Raising a lower bound with cutting planes, one fixed square at a time: 4 electrons in 3 orbitals of acetylene beside the allyl anion, 3.40 Å apart

Acetylene beside the allyl anion, stacked in parallel 3.40 Å apart (atoms 1 to 4 are the first one's). Bond lengths in Å: C1–C2 1.19; C6–C7 1.37. We keep 4 electrons in 3 localized RHF/6-31G orbitals, and freeze the other 34. Filled in the mean field: 1 = π(C1–C2), 2 = π(C6–C7). Empty: 3 = π*(C1–C2).

Let a_p and b_p remove an up and a down electron from orbital p, and E_pq = a_p†a_q + b_p†b_q. Then H = Σ h_pq E_pq + ½ Σ (pq|rs) (E_pq E_rs − δ_qr E_ps) is defined by these rounded integrals, with h_pq = h_qp and (pq|rs) = (qp|rs) = (rs|pq). Any others are set to zero. That can drop small repulsion integrals, apart from their mean field, which we add to h. With that and the rounding, this H is only a model of the active space. Energies are in millihartree.
h11 = −1042, h22 = −854, h33 = −674, h12 = 13, h13 = −19, h23 = 8
(11|11) = 478, (11|22) = 157, (11|33) = 483, (22|22) = 456, (22|33) = 158, (33|33) = 509
(13|13) = 140, (23|23) = 3
(11|12) = 2, (11|23) = −20, (22|13) = 9, (22|23) = 23, (33|12) = 2, (33|23) = −21
(12|13) = −8, (13|23) = 3

E₀ is the lowest energy of this finite-basis H for 4 electrons with total spin 0. ⟨H⟩ is linear in the moments γ_pq = ⟨E_pq⟩ and Γ(pq|rs) = ⟨E_pq E_rs⟩ − δ_qr γ_ps, the spin-free one- and two-electron reduced density matrices (RDMs). As H is real, we can take the state to be real, with γ_pq = γ_qp and Γ(pq|rs) = Γ(rs|pq) = Γ(qp|sr). Minimizing ⟨H⟩ over all values of the moments that meet a chosen set of necessary conditions is a semidefinite program, and gives a lower bound (the variational 2-RDM method, or bootstrap).

Our operators are the excitations E_pq, the triplet excitations M_pq = √6 b_p†a_q, the singlet pairs S_pq = b_q a_p + b_p a_q, the triplet pairs T_pq = √6 a_q a_p, the hole pairs S† and T†, and c_p = √2 a_p and c†. The square roots only clear fractions. Averaging a state over all directions of its spin leaves γ and Γ unchanged, so we always do so, for trial states too. Then γ and Γ determine the averages of our operators' products. Normal ordering gives
⟨E_pq†E_rs⟩ = δ_pr γ_qs + Γ(qp|rs)
⟨M_pq†M_rs⟩ = 3δ_pr γ_qs − Γ(qp|rs) − 2Γ(qs|rp)
⟨S_pq†S_rs⟩ = Γ(pr|qs) + Γ(ps|qr)
⟨c_p†c_q⟩ = γ_pq
For holes, replace γ_pq by 2δ_pq − γ_pq, and add 2δ_pq w_rs + 2δ_rs w_pq − δ_ps w_rq − δ_rq w_ps to each Γ(pq|rs), where w = δ − γ.

The N-representability conditions that we impose are:
- Sum rules, two for the number of electrons and one for the total spin: R = Σ γ_pp − 4, R_pq = Σ_r Γ(pq|rr) − 3γ_pq and V_pq = Σ_r Γ(pr|rq) are zero.
- Box bounds: 0 ≤ γ_pp ≤ 2, 0 ≤ Γ(pp|qq) ≤ 4, and any other γ is within ±1 and Γ within ±2.
- ⟨A†A⟩ ≥ 0 for each single operator A above.
- The square O†O has ⟨O†O⟩ ≥ 0 for every real combination O of the operators in a chosen basis, so that their moment matrix ⟨A†B⟩ is positive semidefinite. It has a block for each type of operator, and the constant 1 counts as type E. Complete blocks give the P (S, T), Q (S†, T†) and G (E, M) conditions. With only two holes, Q alone would already be exact.

This H is small enough to diagonalize, so we do that first. To make a trial state, we take the main kets of the exact lowest state, and optimize and round their amplitudes. This trial state, which we don't normalize, gives an upper bound. In its kets, pq creates the singlet pair a_p†b_q† + a_q†b_p†, and pp creates a_p†b_p†.
ψ = 50|11 22⟩ − 9|22 33⟩
Its energy is U ≈ −2254.810, and its correlation energy, counted from its first ket, is 25. The orbitals hold 1.94, 2.00 and 0.06 electrons. By the gap we mean U minus the lower bound, and by a gain or loss a rise or fall of the lower bound. We also solve with complete blocks beforehand, and use that bound and E₀ to judge our progress and decide when to stop.

We start with the operators that act on a single orbital:
Complete blocks: c, c†
Block E: 1, E11, E22, E33
Block M: M11, M22, M33
Block S: S11, S22, S33
Block S†: S11†, S22†, S33†
The bound is then −2563.

Instead of enlarging the basis, we now add cutting planes: single conditions ⟨O†O⟩ ≥ 0, in which O has up to 4 terms with fixed coefficients. The most violated cut on a few operators is the lowest eigenvector of their moment matrix at the minimizer. We also try 1 − θ times that matrix plus θ times the trial state's, which favours an O that nearly annihilates ψ. The eigenvectors are scaled and rounded to integers.

If the square averages to −v at the minimizer and to s in ψ, then moving the minimizer a fraction v/(v + s) of the way to ψ satisfies the cut. So its gain has the ceiling gap × v/(v + s). At each step we search all the operators, in the basis or not, for small sets that give a violated cut, and shortlist up to ten by cheap estimates that use ψ. We make their cuts for θ = 0, 0.5, 0.8 and 0.95, and discard any that the minimizer satisfies. We try the rest by solving again, and keep the best. Those that we show or work through are picked afterwards: the winner, and a random sample that favours cuts from the same set. Choices are made before rounding, and ties or very near ties are broken arbitrarily. Gains, losses and computed bounds follow from the rounded gaps, so a very small gain or loss shows as zero. Moments, matrix entries, weights and other diagnostics are each rounded from unrounded values, so they can disagree in the last digits, or show as zero when small. Numbers are computed in floating point unless they are called proved. Proved bounds are rounded outwards, and the windows between them come from the printed numbers, as do percentages. By the minimizer we mean the optimal moments, taken near their analytic centre if they aren't unique.

The dual solution is a certificate: it writes ⟨H⟩ as the bound plus nonnegative terms, such as weighted squares. A term's slack is its value in ψ, so the slacks add up to the gap and show where the bound, or ψ, falls short. In a tight certificate, an operator's square can therefore have a large weight only if the operator nearly annihilates ψ. A certificate's split into squares isn't unique, so squares that we quote in different places can come from different splits.

Step 1. The gap is 308. We try 10 cuts, and show 4.
Slack in each block or other part of the certificate, leaving out any that rounds to zero: box bounds 304, c† 4.
Terms with most slack, taking at most one from each block: 88(2 + Γ(22|23)) has 176.
The minimizer has Γ(22|23) = −2 (0.00 in ψ; coefficient 46 in ⟨H⟩, counting every term with this moment). For A = M22 and B = M23,
⟨A†A⟩ = 3γ22 − 3Γ(22|22) = 0.03
⟨A†B⟩ = 3γ23 − 3Γ(22|23) = 6.42, ⟨B†B⟩ = 3γ33 − 2Γ(22|33) − Γ(23|32) = 0.00
In ψ, these entries are 0; 0, 0.
θ | O | ⟨O†O⟩ | in ψ | ceiling | gain
0 | A − B | −13 | 0 | 308 | 180
0.8 | M13 + M21 − M23 | −36 | 0.2 | 306 | 63
0 | 2 M22 − M32 | −18 | 5.8 | 233 | 132
0.8 | S22† + S23† | −8.5 | 0 | 308 | 180
We keep the square of M22 − M23. Since M23 puts an electron into the nearly full π(C6–C7), it nearly annihilates ψ, and its square averages to about 0 there.

Step 2. The gap is 128.0. We try 13 cuts, and show 4.
Terms with most slack: 16(2 − Γ(12|13)) has 32; 13(2 + Γ(12|23)) has 25; 8.7(2 − Γ(12|31)) has 17.
The minimizer has Γ(12|13) = 2 (0.00 in ψ; coefficient −16 in ⟨H⟩) and Γ(12|33) = −2 (0.00 in ψ; coefficient 4 in ⟨H⟩). For A = M13, B = M21, C = M23 and D = M31,
⟨A†A⟩ = 3γ33 − 2Γ(11|33) − Γ(13|31) = 0.18
⟨A†B⟩ = −3Γ(12|13) = −6, ⟨B†B⟩ = 3γ11 − 2Γ(11|22) − Γ(12|21) = 0.00
⟨A†C⟩ = −2Γ(12|33) − Γ(13|32) = 6.00, ⟨B†C⟩ = 3γ13 − Γ(12|23) − 2Γ(13|22) = 6, ⟨C†C⟩ = 3γ33 − 2Γ(22|33) − Γ(23|32) = 0.00
⟨A†D⟩ = −3Γ(13|13) = 1.03, ⟨B†D⟩ = −2Γ(11|23) − Γ(12|31) = −6, ⟨C†D⟩ = −3Γ(13|23) = 6, ⟨D†D⟩ = 3γ11 − 2Γ(11|33) − Γ(13|31) = 5.82
In ψ, these entries are 0.19; 0, 0; 0, 0, 0; 1.05, 0, 0, 5.81.
θ | O | ⟨O†O⟩ | in ψ | ceiling | gain
0 | 2A + 2B − 2C + D | −181 | 11 | 121 | 80.8
0.8 | A + B − C | −36 | 0.2 | 127 | 63.5
0.5 | M21 − M23 | −12 | 0 | 128 | 35.3
0.8 | S12† + S23† | −8.0 | 0 | 128 | 35.3
We keep the square of 2 M13 + 2 M21 − 2 M23 + M31. Since M21 puts an electron into the nearly full π(C6–C7), it nearly annihilates ψ, and its square averages to about 0 there.

Step 3. The gap is 47.2. We try 7 cuts, and show 5.
Terms with most slack: 6.0(2 − Γ(13|32)) has 12; 6.0(2 − Γ(12|31)) has 12; 4.0(2 + Γ(11|12)) has 8.
The minimizer has Γ(11|12) = −2 (0.00 in ψ; coefficient 4 in ⟨H⟩) and Γ(12|31) = 2 (0.00 in ψ; coefficient −16 in ⟨H⟩). For A = M11, B = M21 and C = M23,
⟨A†A⟩ = 3γ11 − 3Γ(11|11) = 0
⟨A†B⟩ = −3Γ(11|12) = 6, ⟨B†B⟩ = 3γ11 − 2Γ(11|22) − Γ(12|21) = 0.00
⟨A†C⟩ = −Γ(11|23) − 2Γ(12|31) = −6, ⟨B†C⟩ = 3γ13 − Γ(12|23) − 2Γ(13|22) = 6.00, ⟨C†C⟩ = 3γ33 − 2Γ(22|33) − Γ(23|32) = 0.00
In ψ, these entries are 0; 0, 0; 0, 0, 0.
θ | O | ⟨O†O⟩ | in ψ | ceiling | gain
0 | A − B + C | −36 | 0 | 47 | 25.1
0 | M11 − M21 + M23 − M33 | −60 | 0 | 47 | 32.1
0 | M21 − M23 + M33 | −36 | 0 | 47 | 21.5
0.5 | S12 − S13 + S23 | −22 | 2.0 | 43 | 17.7
0.8 | S12† − S13† + S23† | −24 | 0 | 47 | 21.5
We keep the square of M11 − M21 + M23 − M33.

Step 4. The gap is 15.06. We try 10 cuts, and show 5.
Terms with most slack: the square of M13 + M21 − M23 + 0.5 M31 with weight 2.3 has 6.3; 2.0(2 − Γ(12|13)) has 4.0.
The minimizer has Γ(23|33) = 1.99 (0.00 in ψ; coefficient −42 in ⟨H⟩). For A = M23 and B = M33,
⟨A†A⟩ = 3γ33 − 2Γ(22|33) − Γ(23|32) = 0.00
⟨A†B⟩ = −3Γ(23|33) = −5.97, ⟨B†B⟩ = 3γ33 − 3Γ(33|33) = 0
In ψ, these entries are 0; 0, 0.
θ | O | ⟨O†O⟩ | in ψ | ceiling | gain
0 | A + B | −12 | 0 | 15.1 | 1.99
0 | E13 − E21 | −3.9 | 0.06 | 14.8 | 4.57
0.5 | 2 M12 + M31 | −17 | 6.6 | 10.8 | 3.19
0.5 | M13 + M21 | −12 | 0.2 | 14.8 | 4.57
0.8 | 4 S23 − S11 | −27 | 4.9 | 12.7 | 3.84
We keep the square of E13 − E21.

Step 5. The gap is 10.49. We try 13 cuts, and show 6.
Terms with most slack: the square of M13 + M21 − M23 + 0.5 M31 with weight 2.2 has 6.0; 1.0(2 + Γ(12|23)) has 2.0; 0.67(2 − Γ(13|23)) has 1.3.
The minimizer has Γ(13|23) = 2 (0.00 in ψ; coefficient 6 in ⟨H⟩) and Γ(23|33) = 1.35 (0.00 in ψ; coefficient −42 in ⟨H⟩). For A = S12, B = S23 and C = S33,
⟨A†A⟩ = Γ(11|22) + Γ(12|21) = 1.93
⟨A†B⟩ = Γ(12|23) + Γ(13|22) = −2.90, ⟨B†B⟩ = Γ(22|33) + Γ(23|32) = 0.07
⟨A†C⟩ = 2Γ(13|23) = 4, ⟨B†C⟩ = 2Γ(23|33) = 2.70, ⟨C†C⟩ = 2Γ(33|33) = 0.14
In ψ, these entries are 1.94; 0, 0.06; 0, 0, 0.13.
θ | O | ⟨O†O⟩ | in ψ | ceiling | gain
0 | A + B − C | −17 | 2.1 | 9.3 | 2.13
0.8 | 2B − 2C + A | −46 | 2.7 | 9.9 | 1.94
0.95 | 4B − 3C + A | −108 | 4.1 | 10.1 | 1.68
0.95 | E21 + E23 | −3.3 | 0 | 10.5 | 1.64
0.8 | S12† + S23† | −6.5 | 0 | 10.5 | 1.64
0 | S12† + S23† − S33† | −16 | 3.9 | 8.4 | 2.02
We keep the square of S12 + S23 − S33.

Step 6. The gap is 8.36. We try 8 cuts, and show 4.
The minimizer has Γ(13|32) = −1.54 (0.00 in ψ; coefficient 6 in ⟨H⟩) and Γ(12|33) = −1.53 (0.00 in ψ; coefficient 4 in ⟨H⟩). For A = S13 and B = S23,
⟨A†A⟩ = Γ(11|33) + Γ(13|31) = 0.00
⟨A†B⟩ = Γ(12|33) + Γ(13|32) = −3.07, ⟨B†B⟩ = Γ(22|33) + Γ(23|32) = 0.07
In ψ, these entries are 0; 0, 0.06.
θ | O | ⟨O†O⟩ | in ψ | ceiling | gain
0 | A + B | −6.1 | 0.06 | 8.3 | 1.02
0 | M12 − M33 | −9.0 | 0.19 | 8.2 | 1.00
0.5 | M21 + M22 | −12 | 0 | 8.4 | 0.34
0 | M21 − M33 | −9.2 | 0 | 8.4 | 1.03
We keep the square of M21 − M33.

Step 7. The gap is 7.33. We try 8 cuts, and show 4.
Slack by part: cuts 6.4, S† 0.1, c 0.4, c† 0.4.
The minimizer has Γ(12|23) = −0.90 (0.00 in ψ; coefficient 0 in ⟨H⟩). For A = E21 and B = E23,
⟨A†A⟩ = γ11 + Γ(12|21) = 0.00
⟨A†B⟩ = γ13 + Γ(12|23) = −0.53, ⟨B†B⟩ = γ33 + Γ(23|32) = 0.00
In ψ, these entries are 0; 0, 0.
θ | O | ⟨O†O⟩ | in ψ | ceiling | gain
0 | A + B | −1.1 | 0 | 7.3 | 1.05
0.5 | 4 E12 + E32 | −4.1 | 2.9 | 4.3 | 0.98
0.8 | M13 − M22 | −2.9 | 0.19 | 6.9 | 0.98
0.5 | M21 − M23 | −3.2 | 0 | 7.3 | 1.05
We keep the square of E21 + E23.

Step 8. The gap is 6.28. We try 19 cuts, and show 3.
Terms with most slack: the square of M13 + M21 − M23 + 0.5 M31 with weight 2.0 has 5.4.
The minimizer has Γ(11|12) = 0.17 (0.00 in ψ; coefficient 4 in ⟨H⟩). For A = M11 and B = M21,
⟨A†A⟩ = 3γ11 − 3Γ(11|11) = 0
⟨A†B⟩ = −3Γ(11|12) = −0.50, ⟨B†B⟩ = 3γ11 − 2Γ(11|22) − Γ(12|21) = 0.00
In ψ, these entries are 0; 0, 0.
θ | O | ⟨O†O⟩ | in ψ | ceiling | gain
0 | A + B | −1.0 | 0 | 6.3 | 0.00
0.5 | 4 E13 − 1 | −0.82 | 2.0 | 1.83 | 0.19
0 | 5 E13 − E22 | −1.6 | 5.6 | 1.40 | 0.15
We keep the square of 4 E13 − 1.

Step 9. The gap is 6.09. We try 23 cuts, and show 7.
The minimizer has Γ(12|13) = 0.035 (0.000 in ψ; coefficient −16 in ⟨H⟩). For A = S23† and B = S11†,
⟨A†A⟩ = 2 − γ22 − γ33 + Γ(22|33) + Γ(23|32) = 0
⟨A†B⟩ = 2Γ(12|13) = 0.0692, ⟨B†B⟩ = 4 − 4γ11 + 2Γ(11|11) = 0.138
In ψ, these entries are 0; 0, 0.13.
θ | O | ⟨O†O⟩ | in ψ | ceiling | gain
0 | 2A − B | −0.14 | 0.13 | 3.2 | 0.07
0.5 | 4A − B | −0.42 | 0.13 | 4.7 | 0.10
0.8 | 7A − B | −0.83 | 0.13 | 5.3 | 0.12
0.95 | 26A − B | −3.5 | 0.13 | 5.9 | 0.13
0 | M11 + M21 | −1.0 | 0 | 6.1 | 0.00
0.95 | 26 M21 + M13 | −5.1 | 0.19 | 5.9 | 0.13
0.5 | 2 S33 + S12 | −3.7 | 2.4 | 3.7 | 0.00
We keep the square of 26 S23† − S11†.

With 9 cuts, the bound is −2260.77 and the gap is 5.96. We stop here, because our limited search finds no candidate that gains much, though a wider one might. These are the cuts' weights in the final certificate, and what each is now worth:
step | gain when added | weight now | loss if removed now
1 | 180 | 15 | 192.8
2 | 80.8 | 0.50 | 12.71
3 | 32.1 | 0.67 | 27.0
4 | 4.57 | 0 | 0.00
5 | 2.13 | 0 | 0.00
6 | 1.03 | 0.33 | 2.10
7 | 1.05 | 1.0 | 1.05
8 | 0.19 | 0.24 | 0.19
9 | 0.13 | 0.038 | 0.13
Putting the cuts' terms into the basis instead (10 more operators), so that the solver can choose the coefficients, leaves a gap of 0.124.

For comparison, we can always take the most violated cut that we find, with θ = 0. To offset the factors √6, we divide the violations in blocks M, T and T† by 3 before comparing them. That gives these cuts and gaps: S11† − S13† − S23† → 276.8; 2 S12† − 2 S13† + 2 S23† + S33† → 236.8; S11† + S12† − S22† − S23† → 224.0; 2 S13 + 2 S23 − 2 S33 − S12 → 192.9; 2 S22† + S12† + S23† → 106.7; 2 S12† − 2 S13† − S33† → 76.0; S11† + S12† + S23† → 32.7; 2 S33 + S12 + S13 → 21.22; 2 S13 + 2 S23 + 2 S33 + S11 → 11.90. After as many cuts, the search above had 5.96.

Completing every block, which gives all of P, Q and G, would leave a gap of 0.111. Adding the T1 and T2 conditions as well, ⟨O†O + OO†⟩ ≥ 0 for every cubic O, would leave 0.111.

For a proof in whole numbers, we take the conditions that we chose, and leave out operators or split blocks wherever that loses little. We then search for whole numbers near their sum-of-squares certificate for 100⟨H⟩, by lattice reduction and simulated annealing, having found nothing good enough for 2⟨H⟩, 4⟨H⟩, 10⟨H⟩, 20⟨H⟩ or 40⟨H⟩. Each Gram matrix Z below is given by its lower triangle. It is positive semidefinite, since in Gaussian elimination every pivot is positive, and so Σ Z_AB ⟨A†B⟩ ≥ 0.

S11†: 19345
S22†: 0 17909
S33†: 3647 75 688
Pivots: 19345, 17909, 0.14

c2†: 26082
c1†: −811 504
c3†: −191 100 20
Pivots: 26082, 479, 0.12

Single squares, with |O|² = O†O: 111|E21 + E23|² + 1534|M22 − M23|² + 49|2 M13 + 2 M21 − 2 M23 + M31|² + 67|M11 − M21 + M23 − M33|² + 38|M21 − M33|² + 25754|S13†|² + 19753|S12†|² + 4|26 S23† − S11†|²
Sum rules: 19987 R + 714 R11 − 326 R12 + 748 R13 − 4164 R22 − 3474 R23 + 20854 R33 − 15311 V11 + 324 V12 − 748 V13 − 4252 V22 − 1130 V23 + 3534 V33
Subtract the averages of all these from 100⟨H⟩. For example, these coefficients of 100⟨H⟩ split as follows:
γ12: 2600 = 1622 (c†) + 978 (sum rules)
γ13: −3800 = −1356 (single squares) − 200 (c†) − 2244 (sum rules)
γ23: 1600 = −9204 (single squares) + 382 (c†) + 10422 (sum rules)
Γ(11|12): 400 = 402 (single squares) − 2 (sum rules)
Γ(11|23): −4000 = −526 (single squares) − 3474 (sum rules)
Γ(13|13): 14000 = −588 (single squares) + 14588 (S†)
Γ(23|32): 300 = 1018 (single squares) − 718 (sum rules)
The remainder is −221470 − 2306γ22 − Γ(11|22) + 1334Γ(11|33) − 8Γ(12|13) + 2Γ(12|22) − 6Γ(12|31) + 12Γ(13|23) + 2Γ(23|33) + Γ(33|33), which by the box bounds is at least −226146.
So E₀ ≥ −226146/100. The computed bound was −2260.77, so this shorter proof gives up 0.69.

With the trial state, we have proved −2261.46 ≤ E₀ ≤ −2254.81, a window of 6.65, or 27% of ψ's correlation energy. Our earlier diagonalization gave E₀ ≈ −2254.92, so the lower bound is off by 6.54 and the upper by 0.11.